Superlattice of three kinds of layer, with ε₁, ε₂, ε₃, ε₄, ε₅, ε₆, ε₇, ε₈ and ε₉

An infinite stack has layers of kinds A, B and C. A bracket is 1 if the layers that end at i match it, forwards or backwards, and 0 otherwise, where a dot matches any layer. The energy is the sum over i of w = ε₁[B] + ε₂[C] + ε₃[AB] + ε₄[AC] + ε₅[BC] + ε₆[A.A] + ε₇[A.C] + ε₈[BAC] + ε₉[C.C]. Bound the least energy per layer, E₀, over all sequences, for (ε₁, ε₂, ε₃, ε₄, ε₅, ε₆, ε₇, ε₈, ε₉) = (1, −1, −2, 1, 1, −2, −2, −2, 2), (2, 1, −5, −3, −3, −4, 2, −3, 1) and (−1, 1, 2, 1, −2, 2, −1, 1, 2).

A sequence is a walk v → v′ on 9 states, the last two symbols, and w(x) is the cost of appending x. For any function u, u(v′) − u(v) telescopes, so E₀ ≥ min [w + u(v′) − u(v)] over all steps. Any cycle's mean cost is an upper bound, and the best u reaches the minimum mean cycle.

For (1, −1, −2, 1, 1, −2, −2, −2, 2), no step is cheaper than appending A to AB, so E₀ ≥ −2 − 2 = −4. Let fₖ(v) = min [w + fₖ₋₁(v′)], with f₀ = 0, be the least cost of k steps from v.

v | w(A) | w(B) | w(C) | f₁ | f₂ | f₃ | f₄
AA | −2 | −1 | −2 | −2 | −5 | −7 | −10
AB | −4 | 1 | −2 | −4 | −6 | −9 | −11
AC | −1 | 2 | −3 | −3 | −4 | −8 | −11
BA | 0 | −1 | −2 | −2 | −5 | −7 | −10
BB | −2 | 1 | 0 | −2 | −4 | −7 | −9
BC | 1 | 2 | −1 | −1 | −2 | −6 | −9
CA | −2 | −3 | 2 | −3 | −7 | −9 | −12
CB | −4 | 1 | 2 | −4 | −6 | −9 | −11
CC | −1 | 2 | 1 | −1 | −4 | −8 | −10

Cutting the walk into free pieces of k steps gives E₀ ≥ min fₖ/k = −4, −7/2, −3, −3. Karp's algorithm finds the cycle (ABACC), which gives E₀ ≤ −13/5, leaving gaps of 30%, 20%, 8.7%, 8.7%. Gaps are relative to the full range of the energy per layer, from the minimum to the maximum mean cycle, 23/5. Take u = min [fₖ + (13/5)k] over k = 0 to 4. Then no excess Δ = w + u(v′) − u(v) + 13/5 is negative:

v | u | Δ(A) | Δ(B) | Δ(C)
AA | 0 | 3/5 | 1/5 | 0
AB | −7/5 | 0 | 5 | 2
AC | −3/5 | 2/5 | 19/5 | 0
BA | 0 | 13/5 | 1/5 | 0
BB | 0 | 3/5 | 18/5 | 13/5
BC | 0 | 9/5 | 16/5 | 7/5
CA | −9/5 | 12/5 | 0 | 29/5
CB | −7/5 | 0 | 5 | 6
CC | −1/5 | 0 | 17/5 | 18/5

Δ vanishes along CC → CA → AB → BA → AC → CC, which repeats (ABACC), so E₀ = (ε₁ + 2ε₂ + 2ε₃ + 2ε₄ + ε₆ + 2ε₇ + 2ε₈)/5 = −13/5. No other cycle ties. A cheapest fault, …(ABACC) ABABACC (ABACC)…, pays 1/5 on BA → AB. Now vary ε₄ alone. As E₀ is concave, certificates at the crossings and limits (not shown) prove the whole table.

a ground state | E₀ | range
(AC) | (2ε₄ − 1)/2 | ε₄ ≤ −11/2
(AAC) | (2ε₄ − 7)/3 | −11/2 ≤ ε₄ ≤ −4
(ABAC) | (ε₄ − 6)/2 | −4 ≤ ε₄ ≤ 0
(ABACC) | (2ε₄ − 15)/5 | 0 ≤ ε₄ ≤ 5/4
(AB) | −5/2 | ε₄ ≥ 5/4

For (2, 1, −5, −3, −3, −4, 2, −3, 1), no step is cheaper than appending A to AB, so E₀ ≥ −5 − 4 = −9.

v | w(A) | w(B) | w(C) | f₁ | f₂ | f₃ | f₄
AA | −4 | −3 | 0 | −4 | −12 | −17 | −24
AB | −9 | 2 | 0 | −9 | −14 | −21 | −27
AC | −7 | −1 | 3 | −7 | −13 | −22 | −27
BA | 0 | −3 | −5 | −5 | −12 | −18 | −27
BB | −5 | 2 | −2 | −5 | −10 | −17 | −23
BC | −3 | −1 | 1 | −3 | −9 | −18 | −23
CA | 2 | −6 | −1 | −6 | −15 | −20 | −27
CB | −3 | 2 | −1 | −3 | −8 | −15 | −21
CC | −1 | −1 | 2 | −1 | −7 | −16 | −21

So E₀ ≥ min fₖ/k = −9, −15/2, −22/3, −27/4. Karp's algorithm finds the cycle (ABAC), which gives E₀ ≤ −27/4, leaving gaps of 26%, 8.6%, 6.7%, 0. Gaps are relative to the full range, 35/4. Take u = min [fₖ + (27/4)k] over k = 0 to 4. Then no excess Δ = w + u(v′) − u(v) + 27/4 is negative:

v | u | Δ(A) | Δ(B) | Δ(C)
AA | 0 | 11/4 | 3/2 | 5
AB | −9/4 | 0 | 11 | 9
AC | −7/4 | 0 | 15/2 | 23/2
BA | 0 | 27/4 | 3/2 | 0
BB | 0 | 7/4 | 35/4 | 19/4
BC | 0 | 9/4 | 23/4 | 31/4
CA | −3/2 | 41/4 | 0 | 11/2
CB | 0 | 15/4 | 35/4 | 23/4
CC | 0 | 17/4 | 23/4 | 35/4

Δ vanishes along AC → CA → AB → BA → AC, which repeats (ABAC), so E₀ = (ε₁ + ε₂ + 2ε₃ + 2ε₄ + 2ε₆ + 2ε₈)/4 = −27/4. No other cycle ties. A cheapest fault, …(ABAC) ABABAC (ABAC)…, pays 3/2 on BA → AB. Now vary ε₂ alone.

a ground state | E₀ | range
(C) | 1 + ε₂ | ε₂ ≤ −11
(AC) | (ε₂ − 9)/2 | −11 ≤ ε₂ ≤ −10
(ABAC) | (ε₂ − 28)/4 | −10 ≤ ε₂ ≤ 4
(AB) | −6 | ε₂ ≥ 4

For (−1, 1, 2, 1, −2, 2, −1, 1, 2), no step is cheaper than appending B to AC, so E₀ ≥ −1 − 2 = −3.

v | w(A) | w(B) | w(C) | f₁ | f₂ | f₃ | f₄
AA | 2 | 1 | 1 | 1 | −2 | −4 | −5
AB | 4 | −1 | −2 | −2 | −5 | −6 | −7
AC | 3 | −3 | 0 | −3 | −4 | −5 | −8
BA | 0 | 1 | 3 | 0 | −1 | −4 | −5
BB | 2 | −1 | −1 | −1 | −4 | −5 | −6
BC | 1 | −3 | 1 | −3 | −4 | −5 | −8
CA | −1 | 2 | 4 | −1 | 0 | −3 | −5
CB | 1 | −1 | 1 | −1 | −2 | −5 | −6
CC | 0 | −3 | 3 | −3 | −4 | −5 | −8

So E₀ ≥ min fₖ/k = −3, −5/2, −2, −2. Karp's algorithm finds the cycle (BBC), which gives E₀ ≤ −5/3, leaving gaps of 26%, 16%, 6.5%, 6.5%. Gaps are relative to the full range, 31/6. Take u = min [fₖ + (5/3)k] over k = 0 to 4. Then no excess Δ = w + u(v′) − u(v) + 5/3 is negative:

v | u | Δ(A) | Δ(B) | Δ(C)
AA | 0 | 11/3 | 1 | 4/3
AB | −5/3 | 22/3 | 5/3 | 0
AC | −4/3 | 6 | 0 | 5/3
BA | 0 | 5/3 | 1 | 10/3
BB | −2/3 | 13/3 | 2/3 | 0
BC | −4/3 | 4 | 0 | 8/3
CA | 0 | 2/3 | 2 | 13/3
CB | 0 | 8/3 | 0 | 4/3
CC | −4/3 | 3 | 0 | 14/3

Δ vanishes along BC → CB → BB → BC, which repeats (BBC), so E₀ = (2ε₁ + ε₂ + 2ε₅)/3 = −5/3. No other cycle ties. A cheapest fault, …(BBC) BBBC (BBC)…, pays 2/3 on BB → BB. Now vary ε₄ alone.

a ground state | E₀ | range
(AC) | (5 + 2ε₄)/2 | ε₄ ≤ −13/2
(AAC) | (1 + 2ε₄)/3 | −13/2 ≤ ε₄ ≤ −5
(AACC) | (ε₄ − 1)/2 | −5 ≤ ε₄ ≤ −3
(AACBBC) | (ε₄ − 3)/3 | −3 ≤ ε₄ ≤ −2
(BBC) | −5/3 | ε₄ ≥ −2